Testing the harmonic approximation for a sextic potential in two dimensions

A particle in two dimensions has H = −∇² + V with V = r⁶/4 (ħ²/2m = 1). E₀ is its lowest energy with angular momentum ℓ = 1. Let C be the estimate of E₀ from the harmonic approximation at the minimum of V + 3/(4r²), the effective potential of the reduced radial equation. Prove or refute the claim E₀ ≥ C.

Bounds are rounded outwards (lower ones down, upper ones up), and in the proof C is rounded towards E₀. Gaps and percentages come from the rounded numbers as printed.

Writing ψ = re^(iθ)f(r) makes f a radial function in 4 dimensions, with ∇²f = f″ + 3f′/r and weight r³.

With the centrifugal term, r⁶/4 + 3/(4r²) has its least value 1 at r = 1, where its second derivative in r is 12. So C = 1 + √6 < 3.450.

For real W(r), integrating ‖f′ + Wf‖² by parts gives H = A†A + U, with A = d/dr + W and U = V + div W − W², where div W = W′ + 3W/r (it is enough to treat f that vanish near r = 0). As A†A ≥ 0, E₀ ≥ inf U, and a number lies under U if the difference can be written with no negative term. With W = ar, U = r⁶/4 − a²r² + 4a, and inf U is largest near a = 1.32. For W = 4r/3,
  div W = 16/3 and W² = 16r²/9
  U = r⁶/4 − 16r²/9 + 16/3
  U − 7/2 = r⁶/4 − 16r²/9 + 11/6 = (1/4)r²(r² − 8/5)² + (4/5)(r² − 68/45)² + 133/20250 ≥ 0
so E₀ ≥ 7/2 = 3.5. That exceeds C, so the claim is true here.

Upper bound. The mean energy of any trial state is at least E₀. The state f = e^(−ar²/2) has ⟨rⁿ⁺²⟩/⟨rⁿ⟩ = (n + 4)/(2a), and kinetic energy 2a. So ⟨H⟩ = 2a + 6/a³, which has a minimum near a = 1.73, and a = 5/3 gives E₀ ≤ 10/3 + 162/125 = 1736/375 < 4.630.

A more flexible state does better. Take f = (1 + r²)φ with φ = e^(−5r²/4), so that f′/φ = −5r³/2 − r/2. Averaging over the normalized φ², ⟨rⁿ⁺²⟩/⟨rⁿ⟩ = (n + 4)/5, so ⟨r²⟩ = 4/5, ⟨r⁴⟩ = 24/25, ⟨r⁶⟩ = 192/125, ⟨r⁸⟩ = 384/125 and ⟨r¹⁰⟩ = 4608/625. Then
  norm = ⟨r⁴ + 2r² + 1⟩ = 24/25 + 8/5 + 1 = 89/25
  kinetic = ⟨25r⁶/4 + 5r⁴/2 + r²/4⟩ = 48/5 + 12/5 + 1/5 = 61/5
  potential = ⟨r¹⁰/4 + r⁸/2 + r⁶/4⟩ = 1152/625 + 192/125 + 48/125 = 2352/625
and E₀ ≤ (61/5 + 2352/625)/(89/25) = 9977/2225 < 4.485.

So 3.500 ≤ E₀ ≤ 4.485, a gap of 22% of the height above the bottom of the well. Numerically (uncertified) E₀ ≈ 4.4537. On the same scale the lower bound misses it by 21%, and the upper bounds 4.630 and 4.485 by 4.0% and 0.70%. C ≈ 3.4495 lies below the numerical E₀ by 23% of that scale.